4-state Potts model on the triangular lattice, with J₁, J₃ and J₄

The infinite triangular lattice consists of the integer points (x, y), with metric R² = x² + xy + y². Each site has one of 4 colours s, and H = Σ J δ(sᵢ, sⱼ), counting each pair once, with couplings labelled by symmetry class.

class | R² | example | pairs per site
1 | 1 | (0,0) to (1,0) | 3
3 | 4 | (0,0) to (2,0) | 3
4 | 7 | (0,0) to (2,1) | 6

Bound the ground-state energy per site, E₀, for (J₁, J₃, J₄) = (−3, 1, 1), (−6, 5, −1), (−12, 1, 2), (10, 10, −1), (10, 1, −2) and (8, 1, −2).

With spatial averages P = ⟨δ(sᵢ, sⱼ)⟩, the energy per site is E = 3J₁P₁ + 3J₃P₃ + 6J₄P₄. An inequality that holds in every state of a small cluster can be averaged over all the cluster's symmetry images. That makes it a linear constraint on these moments in any configuration, periodic or not. Below, a, b, c, … are the values on a cluster's sites, in order, and brackets give the classes of their pairs. Each step adds a constraint that the last optimum violates, and minimizes E again. The steps were picked from a wider search, with the final certificate known.

For (−3, 1, 1), E = −9P₁ + 3P₃ + 6P₄. Term by term, E ≥ −9 at the moments (P₁, P₃, P₄) = (1, 0, 0).
On the straight row a (0,0), b (1,0), c (2,0) [ab, bc in class 1; ac in 3], weights 1, −1, 1 give ⟨Σ N²⟩ = 3 − 4P₁ + 2P₃ ≥ 1, or L₁ = 1 − 2P₁ + P₃ ≥ 0. Here N is the total weight of the sites of one colour, and 4 integers with a given sum have the least Σ N² when as equal as possible. It was −1 at the last optimum; now linear programming gives E ≥ −6 at (1, 1, 0).
On the triangle a (0,0), b (0,1), c (2,1) [ab in 1; bc in 3; ac in 4], weights 1, −1, 1 give ⟨Σ N²⟩ = 3 − 2P₁ − 2P₃ + 2P₄ ≥ 1, or L₂ = 1 − P₁ − P₃ + P₄ ≥ 0. It was −1; now E ≥ −5 at (2/3, 1/3, 0).
On a (1,−1), b (−2,0), c (0,0), d (0,1) [ac, cd in 1; ad in a further class 2, with R² = 3; bc in 3; ab, bd in 4], weights 1, 1, −1, 1 give ⟨Σ N²⟩ = 4 − 4P₁ − 2P₃ + 4P₄ + 2P₂ ≥ 1+1, or 1 − 2P₁ − P₃ + 2P₄ + P₂ ≥ 0. On a (1,−2), b (−2,0), c (0,0), d (0,1) [cd in 1; ac in 2; bc in 3; ab, ad, bd in 4], weights 1, 1, −1, 1 give ⟨Σ N²⟩ = 4 − 2P₁ − 2P₃ + 6P₄ − 2P₂ ≥ 1+1, or 1 − P₁ − P₃ + 3P₄ − P₂ ≥ 0. Adding these two cancels P₂ and leaves L₃ = 2 − 3P₁ − 2P₃ + 5P₄ ≥ 0. It was −2/3; now E ≥ −33/7 at (4/7, 1/7, 0).
The certificate is E + 33/7 = (27/7)L₁ + (3/7)L₃ + (27/7)P₄, in which no term is negative. From above, a search of periodic cells suggests colour 1 at (0,−1), (1,−1), (−1,0), (0,0), (1,0), (−1,1), (0,1); colour 2 at (4,0), (5,0), (3,1), (4,1), (5,1), (3,2), (4,2); colour 3 at (2,−1), (−3,0), (2,0), (3,0), (−3,1), (0,4), (0,5); otherwise colour 4, with periods (6,−2), (2,4) (28-site 2√7×2√7 cell). Per cell 48 of 84, 12 of 84 and 0 of 168 pairs are alike, which matches the optimum, so E₀ = −33/7.
Relative to the ordering energy (a uniformly random configuration’s energy minus this one’s), 33/7, the gap went 91%, 27%, 6.1%, 0, and dropping one constraint reopens it to 65% (L₁) or 6.1% (L₃). For general couplings the multipliers are (9J₃ − 6J₁)/7 on L₁, (−3J₁ − 6J₃)/7 on L₃ and (15J₁ + 30J₃ + 42J₄)/7 on P₄. Varying J₄ alone, the proof holds for J₄ ≥ 5/14.

For (−6, 5, −1), E = −18P₁ + 15P₃ − 6P₄. With L₁ to L₃, E ≥ −15 at (1/2, 0, 1).
On the sites of L₂, weights −1, 1, 1 give ⟨Σ N²⟩ = 3 − 2P₁ + 2P₃ − 2P₄ ≥ 1, or L₄ = 1 − P₁ + P₃ − P₄ ≥ 0. It was −1/2; now E ≥ −12 at (1/2, 0, 1/2).
On a (0,0), b (1,0), c (2,0), d (0,1), e (1,1), f (2,1), g (0,2) [ab, ad, bc, bd, be, ce, cf, de, dg, ef, eg in 1; ae, bf, bg, cd, fg in 2; ac, ag, cg, df in 3; af in 4], weights 2, −1, 1, −1, 1, −1, 1 give ⟨Σ N²⟩ = 10 − 14P₁ + 12P₃ − 4P₄ ≥ 1+1, or L₅ = 4 − 7P₁ + 6P₃ − 2P₄ ≥ 0. It was −1/2; now E ≥ −11 at (2/3, 1/3, 2/3).
On a (2,−1), b (0,0), c (1,0), d (2,0), e (−1,1), f (0,2), g (1,2) [ac, ad, bc, be, cd, fg in 1; ab, ce, cf, dg, ef in 2; bd, bf, cg, df in 3; ae, af, ag, bg, de, eg in 4], weights 1, 2, −2, 1, −1, 1, −1 give ⟨Σ N²⟩ = 13 − 20P₁ + 14P₃ − 6P₄ ≥ 1, or L₆ = 6 − 10P₁ + 7P₃ − 3P₄ ≥ 0. It was −1/3; now E ≥ −87/8 at (1/2, 1/8, 5/8).
On a (0,0), b (1,0), c (2,0), d (1,1), e (2,1), f (0,2), g (1,2) [ab, bc, bd, cd, ce, de, df, dg, eg, fg in 1; ad, be, bf, cg, ef in 2; ac, af, bg, cf in 3; ae, ag in 4], weights 2, −1, 1, 1, −1, 1, −1 give ⟨Σ N²⟩ = 10 − 10P₁ + 12P₃ − 8P₄ ≥ 1+1, or L₇ = 4 − 5P₁ + 6P₃ − 4P₄ ≥ 0. It was −1/4; now E ≥ −54/5 at (8/15, 2/15, 8/15).
On a (0,0), b (3,0), c (0,1), d (1,1), e (2,1) [ac, be, cd, de in 1; ad, bd in 2; ce in 3; ae, bc in 4; ab in a further class 5, with R² = 9], weights 1, 1, −1, 1, −1 give ⟨Σ N²⟩ = 5 − 8P₁ + 2P₃ − 4P₄ + 4P₂ + 2P₅ ≥ 1, or 2 − 4P₁ + P₃ − 2P₄ + 2P₂ + P₅ ≥ 0. On a (0,0), b (1,0), c (2,0), d (3,0), e (0,1), f (0,2), g (1,2) [ab, ae, bc, be, cd, ef, fg in 1; bf, ce, cg, eg in 2; ac, af, bd, bg, cf, dg in 3; ag, de, df in 4; ad in 5], weights −1, 1, −1, 1, 1, −1, 1 give ⟨Σ N²⟩ = 7 − 10P₁ + 12P₃ − 2P₄ − 4P₂ − 2P₅ ≥ 1, or 3 − 5P₁ + 6P₃ − P₄ − 2P₂ − P₅ ≥ 0. Adding these two cancels P₂ and P₅ and leaves L₈ = 5 − 9P₁ + 7P₃ − 3P₄ ≥ 0. It was −7/15; now E ≥ −10 at (1/2, 0, 1/6).
The certificate is E + 10 = 2L₈ + P₃. Take colour 1 at (0,0), (0,1), (1,2), (1,3); colour 2 at (1,0), (3,1), (0,2), (0,3); otherwise colour 3, with periods (2,2), (−2,4) (12-site 2√3×2√3 cell). Per cell 15 of 36, 0 of 36 and 30 of 72 pairs are alike, and the moments are (5/12, 0, 5/12), so E₀ = −10.
Relative to the ordering energy, −9/4 + 10 = 31/4, the gap went 65%, 26%, 13%, 11%, 10%, 0, and dropping one constraint reopens it to 10% (L₈). The simpler choice of colour 1 everywhere has moments (1, 1, 1), so the certificate's nonzero term is P₃ = 1, and it lies 1 above the lower bound.

For (−12, 1, 2), E = −36P₁ + 3P₃ + 12P₄. With L₁ to L₈, E ≥ −45/2 at (3/4, 1/2, 1/4).
On a (0,−1), b (1,−1), c (−1,0), d (0,0), e (2,0), f (−1,1), g (1,1), k (2,1), l (0,2), m (1,2), with [ab] for δ(a, b), add these lines, whose means follow the arrows:
  −([ab] + [ac] + [cf] + [ek] + [km] + [lm]) − 2([ad] + [cd] + [gk] + [gm]) − 4([bd] + [df] + [eg] + [gl]) → −30P₁
  3([bf] + [el]) − 3([bg] + [de] + [dl] + [fg]) → −6P₃
  4([bl] + [ef]) + 2([ae] + [bk] + [cl] + [fm]) + [ag] + [cg] + [dk] + [dm] → 20P₄
  [af] + [bc] + [em] + [kl] − 4[dg] → 0, in class 2
Over 4¹⁰ states the least sum is −20, so L₉ = 10 − 15P₁ − 3P₃ + 10P₄ ≥ 0. It was −1/4; now E ≥ −67/3 at (7/9, 5/9, 1/3).
The certificate is E + 67/3 = (31/3)L₁ + (16/3)L₂ + (2/3)L₉. Take colour 1 where y ≡ 0, 1, 2 mod 6; otherwise colour 2 (6-site cell). Per cell 14 of 18, 10 of 18 and 12 of 36 pairs are alike, which matches the optimum, so E₀ = −67/3.
Relative to the ordering energy, −21/4 + 67/3 = 205/12, the gap went 0.98%, 0, and dropping one constraint reopens it to 7.6% (L₁), 6.2% (L₂) or 0.98% (L₉). As P₃ = 5/9 − (5/9)L₁ − (20/9)L₂ + (2/9)L₉, any configuration within ε of E₀ has 5/9 − (5/12)ε ≤ P₃ ≤ 5/9 + (1/3)ε.

For (10, 10, −1), E = 30P₁ + 30P₃ − 6P₄. With L₁ to L₉, E ≥ −6 at (0, 0, 1).
On (0,0), (2,1), (1,2) [bc in 1; ab, ac in 4], weights −1, 1, 1 give ⟨Σ N²⟩ = 3 + 2P₁ − 4P₄ ≥ 1, or L₁₀ = 1 + P₁ − 2P₄ ≥ 0. It was −1; now E ≥ −3 at (0, 0, 1/2).
On a (−1,−1), b (0,0), c (1,0), d (0,1) [bc, bd, cd in 1; ab in 2; ac, ad in 4], weights −1, 1, 1, 1 give ⟨Σ N²⟩ = 4 + 6P₁ − 4P₄ − 2P₂ ≥ 1+1, or 1 + 3P₁ − 2P₄ − P₂ ≥ 0. On a (0,0), b (1,0), c (2,0), d (0,1), e (1,1), f (0,2) [ab, ad, bc, bd, be, ce, de, df, ef in 1; ae, bf, cd in 2; ac, af, cf in 3], unit weights give ⟨Σ N²⟩ = 6 + 18P₁ + 6P₃ + 6P₂ ≥ 4+4+1+1, or −2 + 9P₁ + 3P₃ + 3P₂ ≥ 0. Adding these two with weights 3 and 1 cancels P₂ and leaves L₁₁ = 1 + 18P₁ + 3P₃ − 6P₄ ≥ 0. It was −2; now E ≥ −1 at (0, 0, 1/6).
The certificate is E + 1 = L₁₁ + 12P₁ + 27P₃. Take colour 1 where x − y ≡ 0, 3 mod 8; colour 2 for 4, 7; colour 3 for 1, 6; otherwise colour 4 (8-site cell). Per cell 0 of 24, 0 of 24 and 8 of 48 pairs are alike, which matches the optimum, so E₀ = −1.
Relative to the ordering energy, 27/2 + 1 = 29/2, the gap went 34%, 14%, 0, and dropping one constraint reopens it to 14% (L₁₁). For general couplings the multipliers are −J₄ on L₁₁, 3J₁ + 18J₄ on P₁ and 3J₃ + 3J₄ on P₃. Varying J₄ alone, the proof holds for −5/3 ≤ J₄ ≤ 0. Below −5/3 the structure is beaten by colour 1 where 6x − y ≡ 0, 1, 5, 9, 16, 20 mod 24; colour 2 for 2, 3, 7, 11, 18, 22; colour 3 for 4, 8, 12, 13, 17, 21; otherwise colour 4 (24-site cell), with moments (1/9, 0, 1/2). Above 0 it is beaten by colour 1 where x − y ≡ 0 mod 3; colour 2 for 2; otherwise colour 3 (3-site √3×√3 cell), with moments (0, 0, 0).

For (10, 1, −2), E = 30P₁ + 3P₃ − 12P₄. With L₁ to L₁₁, E ≥ −4 at (0, 2/3, 1/2).
On a (−1,−1), b (0,0), c (1,0), d (0,1) [bc, bd, cd in 1; ab in 2; ac, ad in 4], weights −1, 1, 1, 1 give ⟨Σ N²⟩ = 4 + 6P₁ − 4P₄ − 2P₂ ≥ 1+1, or 1 + 3P₁ − 2P₄ − P₂ ≥ 0. On the centred hexagon a (1,0), b (2,0), c (0,1), d (1,1), e (2,1), f (0,2), g (1,2) [ab, ac, ad, bd, be, cd, cf, de, df, dg, eg, fg in 1; ae, af, bc, bg, cg, ef in 2; ag, bf, ce in 3], unit weights give ⟨Σ N²⟩ = 7 + 24P₁ + 6P₃ + 12P₂ ≥ 4+4+4+1, or −1 + 4P₁ + P₃ + 2P₂ ≥ 0. Adding these two with weights 2 and 1 cancels P₂ and leaves L₁₂ = 1 + 10P₁ + P₃ − 4P₄ ≥ 0. It was −1/3; now E ≥ −3 at (0, 1/3, 1/3).
The certificate is E + 3 = 3L₁₂. Take colour 1 where x − y ≡ 0 mod 4; colour 2 for 3; colour 3 for 1; otherwise colour 4 (4-site cell). Per cell 0 of 12, 4 of 12 and 8 of 24 pairs are alike, which matches the optimum, so E₀ = −3.
Relative to the ordering energy, 21/4 + 3 = 33/4, the gap went 12%, 0, and dropping one constraint reopens it to 12% (L₁₂). The simpler choice of colour 1 where x − y ≡ 0 mod 3; colour 2 for 2; otherwise colour 3 (3-site √3×√3 cell) has moments (0, 0, 0), so the certificate's nonzero term is L₁₂ = 1, and it lies 3·1 = 3 above the lower bound.

For (8, 1, −2), E = 24P₁ + 3P₃ − 12P₄. With L₁ to L₁₂, E ≥ −11/3 at (1/9, 1/9, 5/9).
On a (1,−1), b (2,−1), c (0,0), d (1,0), e (2,0), f (0,1), g (1,1), k (2,1), l (0,2), m (1,2), add:
  10([ad] + [gm]) + 7([ab] + [ac] + [bd] + [cd] + [gk] + [gl] + [km] + [lm]) + 4([be] + [cf] + [de] + [df] + [dg] + [eg] + [ek] + [fg] + [fl]) → 112P₁
  4([bf] + [ce] + [el] + [fk]) → 16P₃
  −7([ak] + [al] + [bm] + [cm]) − 10([bl] + [ck]) → −48P₄
  4([bc] + [ef] + [kl]) − 3([bg] + [cg] + [dk] + [dl]) → 0, in class 2
Over 4¹⁰ states the least sum is −12, so L₁₃ = 3 + 28P₁ + 4P₃ − 12P₄ ≥ 0. It was −1/9; now E ≥ −18/5 at (1/10, 1/5, 11/20).
On a cluster of 10 sites, optimized weights (not listed), checked on all 4¹⁰ states, give L₁₄ = 11 + 98P₁ + 9P₃ − 42P₄ ≥ 0. It was −1/2; now E ≥ −393/110 at (13/110, 1/10, 123/220).
The certificate is E + 393/110 = (12/11)L₁₀ + (69/110)L₁₃ + (3/55)L₁₄. Take colour 1 where 6x − y ≡ 0, 1, 5, 9, 16, 20 mod 24; colour 2 for 2, 3, 7, 11, 18, 22; colour 3 for 4, 8, 12, 13, 17, 21; otherwise colour 4 (24-site cell). Per cell 8 of 72, 0 of 72 and 72 of 144 pairs are alike, and the moments are (1/9, 0, 1/2), so −393/110 ≤ E₀ ≤ −10/3. The gap, (12/11)·(1/9) + (69/110)·(1/9) + (3/55)·(8/9) = 79/330, comes from L₁₀ = 1/9, L₁₃ = 1/9 and L₁₄ = 8/9. The search did not close it.
Relative to the ordering energy, 15/4 + 10/3 = 85/12, the gap went 4.7%, 3.8%, 3.4%, and dropping one constraint widens it to 12% (L₁₀), 4.1% (L₁₃) or 3.8% (L₁₄). The simpler choice of colour 1 where x − y ≡ 0 mod 4; colour 2 for 3; colour 3 for 1; otherwise colour 4 (4-site cell) has moments (0, 1/3, 1/3), so the certificate's nonzero terms are L₁₀ = 1/3 and L₁₃ = 1/3, and it lies (12/11)·(1/3) + (69/110)·(1/3) = 63/110 above the lower bound.

The searches whose results were kept took 2 s.